Bounds from concavity in the t–J model on a chain with four-rings and four sites per cell at n = 1/4

Spin-½ electrons move on an infinite one-dimensional lattice with sites A, B, C and D in each cell, and the operators c are projected so that no site is doubly occupied. Each cell's bonds, with the far end's cell offset in brackets, are of five types:
  α: A–C
  β: B–D
  γ: C–D
  δ: A–D(1), D–A(1)
  ζ: C–C(1)
Coordination numbers are 3 for A, 1 for B, and 4 for C and D.

  H = Σ_bonds [−t T_ij + J(S_i·S_j − (1/4) n_i n_j)],

with T_ij = Σ_σ (c†_iσ c_jσ + h.c.), n_i = n_i↑ + n_i↓ and S_i the spin at i. Here t = 1 and J = 0.3. There are n = 1/4 electrons per site, or 1 per cell, and e is the ground-state energy per site. What do energy bounds at other values of J prove about w = ⟨∂H/∂J⟩ per site, in any ground state at J = 0.3?

Bounds on e and w are rounded outwards (lower ones down, upper ones up). Gaps come from the printed numbers.

Here w = 0.25⟨S_i·S_j on α bonds⟩ − 0.0625⟨n_i n_j on α bonds⟩ + 0.25⟨S_i·S_j on β bonds⟩ − 0.0625⟨n_i n_j on β bonds⟩ + 0.25⟨S_i·S_j on γ bonds⟩ − 0.0625⟨n_i n_j on γ bonds⟩ + 0.5⟨S_i·S_j on δ bonds⟩ − 0.125⟨n_i n_j on δ bonds⟩ + 0.25⟨S_i·S_j on ζ bonds⟩ − 0.0625⟨n_i n_j on ζ bonds⟩, averaged over equivalent terms. The ground state at J = 0.3 is a trial state at any other J, so e(J) ≤ e(0.3) + (J − 0.3)w. A lower bound at a larger J therefore limits w from below, and one at a smaller J from above.

Lower bounds come from Anderson's argument. In a symmetry-averaged state equivalent terms have equal means, so one cell of H − μ Σ n_i has the same mean as any cluster operator h with the same total coefficient for each type of term. That mean is at least the lowest level of h over all particle numbers. The coefficients are optimized on the sites A0 C0 B1 C1 D1, and then on A0 C0 D0 A1 B1 C1 D1 A2 C2 D2, there with T_ij and S_i·S_j allowed on further pairs, in 5 s a point. Sites are named by position, so B1 is site B of cell 1. Upper bounds are from matrix-product states of bond dimension up to 56. The gap between the two is given relative to the energy that the upper bound gains over uncorrelated sites, filled at random.

At J = 0.3, with sites numbered from 1 as listed, the coefficients on five sites, at μ = −1.91, round to
  h = −T_12 − T_35 − T_45 − 2 T_15 − T_24 + 0.3 S_1·S_2 + 0.3 S_3·S_5 + 0.3 S_4·S_5 + 0.6 S_1·S_5 + 0.3 S_2·S_4 − 0.075 n_1 n_2 − 0.075 n_3 n_5 − 0.075 n_4 n_5 − 0.15 n_1 n_5 − 0.075 n_2 n_4 + 1.91 n_1 + 1.91 n_3 + 0.95 n_2 + 0.96 n_4 + 1.91 n_5.
With 0, 1, 2, … electrons the lowest levels are about 0.00, −1.158, −1.156, 0.51, 2.68, 6.38. The proved minimum gives e ≥ [−1.1576 − 1.91]/4 ≥ −0.767.

At J = 0.6, the coefficients on five sites, at μ = −2.15, round to
  h = −T_12 − T_35 − T_45 − 2 T_15 − T_24 + 0.6 S_1·S_2 + 0.6 S_3·S_5 + 0.6 S_4·S_5 + 1.2 S_1·S_5 + 0.6 S_2·S_4 − 0.15 n_1 n_2 − 0.15 n_3 n_5 − 0.15 n_4 n_5 − 0.3 n_1 n_5 − 0.15 n_2 n_4 + 2.15 n_1 + 2.15 n_3 + 1.06 n_2 + 1.09 n_4 + 2.15 n_5.
The levels are about 0.00, −0.971, −0.970, 0.76, 2.79, 6.08. The proved minimum gives e ≥ [−0.9713 − 2.15]/4 ≥ −0.781.

The table's other lower bounds, including all those on 10 sites, come from separate certificates that are not shown. Unless stated otherwise, what follows uses the better lower bound in each row.
J | lower bound, 5 sites | lower bound, 10 sites | upper bound | uncorrelated sites | gap
0 | −0.755 | −0.669 | – | – | –
0.075 | −0.758 | −0.672 | – | – | –
0.15 | −0.761 | −0.676 | −0.608 | −0.004 | 11%
0.225 | −0.764 | −0.679 | – | – | –
0.3 | −0.767 | −0.682 | −0.614 | −0.007 | 11%
0.45 | −0.774 | −0.689 | – | – | –
0.6 | −0.781 | −0.696 | −0.628 | −0.014 | 11%
0.9 | −0.796 | −0.711 | – | – | –
1.2 | −0.813 | −0.727 | – | – | –

The chords from J = 0.3 are:
  to 0: w ≤ (−0.614 + 0.669)/0.3 ≤ 0.184
  to 0.075: w ≤ (−0.614 + 0.672)/0.225 ≤ 0.258
  to 0.15: w ≤ (−0.614 + 0.676)/0.15 ≤ 0.414
  to 0.225: w ≤ (−0.614 + 0.679)/0.075 ≤ 0.867
  to 0.45: w ≥ (−0.689 + 0.614)/0.15 ≥ −0.500
  to 0.6: w ≥ (−0.696 + 0.614)/0.3 ≥ −0.274
  to 0.9: w ≥ (−0.711 + 0.614)/0.6 ≥ −0.162
  to 1.2: w ≥ (−0.727 + 0.614)/0.9 ≥ −0.126
So −0.126 ≤ w ≤ 0.184, from J = 1.2 and 0. The trial state has −0.044 (uncertified). With five sites the range is −0.222 to 0.470. The short chord to 0.45 is not the best, and over so small a step the gap 0.068 amounts to 0.45 in w.

At J = 0.15 the best chords go to 1.2 and 0: w ≥ (−0.727 + 0.608)/1.05 ≥ −0.114 and w ≤ (−0.608 + 0.669)/0.15 ≤ 0.407, against −0.042 in the trial state.
At J = 0.6 the best chords go to 1.2 and 0: w ≥ (−0.727 + 0.628)/0.6 ≥ −0.165 and w ≤ (−0.628 + 0.669)/0.6 ≤ 0.069, against −0.049 in the trial state.
These two ranges overlap, so they do not prove that w changes at all. Concavity also fills in the table: e(0.375) is at least the average of −0.682 and −0.689, so at least −0.686, and at most −0.614 + 0.075 × (0.184) ≤ −0.600.